A one-dimensional cluster A₃B₃ with contact forces

The real line holds three bosons A of mass 9 and three bosons B of mass 1. H = Σpᵢ²/2mᵢ + Σgᵢⱼδ(xᵢ − xⱼ) over 15 pairs (ħ = 1), where g(AA) = −3, g(AB) = −4 and g(BB) = −3. Is A₃B₃ stable, and where is the bottom E of its spectrum?

Decimal bounds, including those on the margin of stability, are rounded outwards (lower ones down, upper ones up). Percentages come from the printed bounds.

A pair of reduced mass μ has the cusp exp(−κ|x|), with κ = −μg: κ(AA) = 3 × 9/2 = 27/2, κ(AB) = 4 × 9/10 = 18/5 and κ(BB) = 3 × 1/2 = 3/2. So A₂ is bound at −½ × 27/2 × 3 = −81/4, AB is bound at −½ × 18/5 × 4 = −36/5 and B₂ is bound at −½ × 3/2 × 3 = −9/4.

Hall–Post: the internal kinetic energy is the sum of the pairs' relative ones with weights (mᵢ + mⱼ)/30, and each weight divides that pair's energy. That gives E ≥ −3 × (81/4)/(3/5) − 9 × (36/5)/(1/3) − 3 × (9/4)/(1/15) = −3969/10 = −396.9000.

Barta: E is at least the least Hψ/ψ of any positive ψ. The product ψ of the 15 cusps cancels every δ, and decays in each gap at the rate a = Σκ of the pairs spanning it. With vᵢ = −∂ᵢ ln ψ/mᵢ, the ten orderings up to reflection have
ordering | a | v | Hψ/ψ = −Σ½mv² | probability
AAABBB | 189/5, 243/5, 162/5, 123/5, 69/5 | −21/5, −6/5, 9/5, 39/5, 54/5, 69/5 | −1422/5 | 0.1421
AABABB | 189/5, 243/5, 48, 123/5, 69/5 | −21/5, −6/5, 3/5, 13/5, 54/5, 69/5 | −270 | 0.0959
AABBAB | 189/5, 243/5, 48, 222/5, 69/5 | −21/5, −6/5, 3/5, 18/5, 17/5, 69/5 | −5994/25 | 0.0531
AABBBA | 189/5, 243/5, 48, 222/5, 189/5 | −21/5, −6/5, 3/5, 18/5, 33/5, 21/5 | −4842/25 | 0.0194
ABAABB | 189/5, 222/5, 48, 123/5, 69/5 | −21/5, −33/5, −2/5, 13/5, 54/5, 69/5 | −7146/25 | 0.1050
ABABAB | 189/5, 222/5, 48, 222/5, 69/5 | −21/5, −33/5, −2/5, 18/5, 17/5, 69/5 | −1278/5 | 0.0582
ABABBA | 189/5, 222/5, 48, 222/5, 189/5 | −21/5, −33/5, −2/5, 18/5, 33/5, 21/5 | −5238/25 | 0.0212
ABBAAB | 189/5, 222/5, 48, 222/5, 69/5 | −21/5, −33/5, −18/5, 2/5, 17/5, 69/5 | −1278/5 | 0.0582
BAAABB | 69/5, 222/5, 48, 123/5, 69/5 | −69/5, −17/5, −2/5, 13/5, 54/5, 69/5 | −8298/25 | 0.2876
BAABAB | 69/5, 222/5, 48, 222/5, 69/5 | −69/5, −17/5, −2/5, 18/5, 17/5, 69/5 | −7542/25 | 0.1593
The least value, in BAAABB, proves E ≥ −8298/25 = −331.9200. The probabilities go as 1/Πa, and averaging with their unrounded values gives E ≤ −290.5156.

The v need not be a gradient. Squaring ∂ᵢ + mᵢvᵢ proves E ≥ −max Σ½mv² whenever the separation speeds of two neighbours, before and after their exchange, add up to at least −2g: 6 for AA, 8 for AB and 6 for BB. The optimum rounds to this, with v reversed and negated in mirror images.
ordering | v | Σ½mv²
AAABBB | −4.23, −1.23, 1.77, 8.05, 11.05, 14.05 | 293.5779
AABABB | −4.46, −1.46, 1.33, 3.05, 10.71, 13.71 | 293.1842
AABBAB | −4.68, −1.68, 0.99, 3.99, 4.33, 13.37 | 293.4602
AABBBA | −4.9, −1.9, 0.63, 3.63, 6.63, 5.59 | 293.6718
ABAABB | −4.67, −5.4, −0.19, 2.81, 10.45, 13.45 | 293.46745
ABABAB | −4.9, −5.76, −0.43, 3.73, 4.09, 13.09 | 293.3728
ABABBA | −5.11, −6.11, −0.64, 3.36, 6.36, 5.36 | 293.1665
ABBAAB | −5.13, −5.99, −2.99, 0.85, 3.85, 12.85 | 293.3499
BAAABB | −12.14, −3.41, −0.41, 2.59, 10.09, 13.09 | 293.53725
BAABAB | −12.49, −3.63, −0.63, 3.37, 3.87, 12.73 | 293.1831
In BAAABB, for instance, BA has 8.73 − 0.73 = 8 with ABAABB, AA has 2 × 3 = 6, AB has 7.5 + 0.5 = 8 with BAABAB and BB has 2 × 3 = 6. Hence E ≥ −293.6718.

For an upper bound, let the rate in a gap depend freely on the two groups that it separates: a = 40.3 for A–A₂B₃, 13 for B–A₃B₂, 50.8 for A₂–AB₃, 46 for AB–A₂B₂, 23.6 for B₂–A₃B, 32 for A₃–B₃ and 49.4 for A₂B–AB₂.
ordering | probability | v | Σ½mv² | contacts Σga
AAABBB | 0.1426 | −403/90, −7/6, 94/45, 8.4, 10.6, 13 | 291.9 | −120.9 − 152.4 − 128 − 70.8 − 39 = −511.1
AABABB | 0.0924 | −403/90, −7/6, 1.4, 43/15, 10.6, 13 | 275.0 | −120.9 − 203.2 − 197.6 − 94.4 − 39 = −655.1
AABBAB | 0.0474 | −403/90, −7/6, 1.4, 3.4, 11/3, 13 | 248.1 | −120.9 − 203.2 − 148.2 − 184 − 52 = −708.3
AABBBA | 0.0153 | −403/90, −7/6, 1.4, 3.4, 5.7, 403/90 | 209.6 | −120.9 − 203.2 − 148.2 − 138 − 161.2 = −771.5
ABAABB | 0.1020 | −403/90, −5.7, −17/45, 43/15, 10.6, 13 | 284.8 | −161.2 − 184 − 148.2 − 94.4 − 39 = −626.8
ABABAB | 0.0524 | −403/90, −5.7, −17/45, 3.4, 11/3, 13 | 257.9 | −161.2 − 184 − 197.6 − 184 − 52 = −778.8
ABABBA | 0.0169 | −403/90, −5.7, −17/45, 3.4, 5.7, 403/90 | 219.4 | −161.2 − 184 − 197.6 − 138 − 161.2 = −842
ABBAAB | 0.0524 | −403/90, −5.7, −3.4, 17/45, 11/3, 13 | 257.9 | −161.2 − 138 − 197.6 − 138 − 52 = −686.8
BAAABB | 0.3163 | −13, −11/3, −17/45, 43/15, 10.6, 13 | 323.3 | −52 − 138 − 148.2 − 94.4 − 39 = −471.6
BAABAB | 0.1623 | −13, −11/3, −17/45, 3.4, 11/3, 13 | 296.4 | −52 − 138 − 197.6 − 184 − 52 = −623.6
The unrounded entries give E ≤ −291.9415, and sums of 3, 8 and 24 such functions, which lack in–out correlation between identical particles, give −292.0087, −292.1985 and −292.2516 (0.94 s).

Against E ≤ −292.2516, relative gaps are 36% for Hall–Post, 14% for Barta and 0.40% for the unrounded v, whose bound is −293.4220 (20 ms). Uncertified, the optimum's multipliers (and the trial state) give probability 0.345 (0.322) to BAAABB, 0.168 (0.164) to BAABAB and 0.139 (0.143) to AAABBB, the trial state's three likeliest orderings, while ⟨δ⟩ is 21.14 (21.36) for AA, 9.41 (9.31) for AB and 6.42 (6.30) for BB.

The same bound on the fragments gives thresholds of at least −204.2131 for B + A₃B₂, at least −136.4063 for B₂ + A₃B, at least −133.4486 for A + A₂B₃, −90 for A₃ + B₃, at least −89.3920 for AB + A₂B₂, at least −66.7625 for A₂B + AB₂ and at least −65.5533 for A₂ + AB₃. So A₃B₃ is stable, by at least 88.0385, or about 30% of |E|.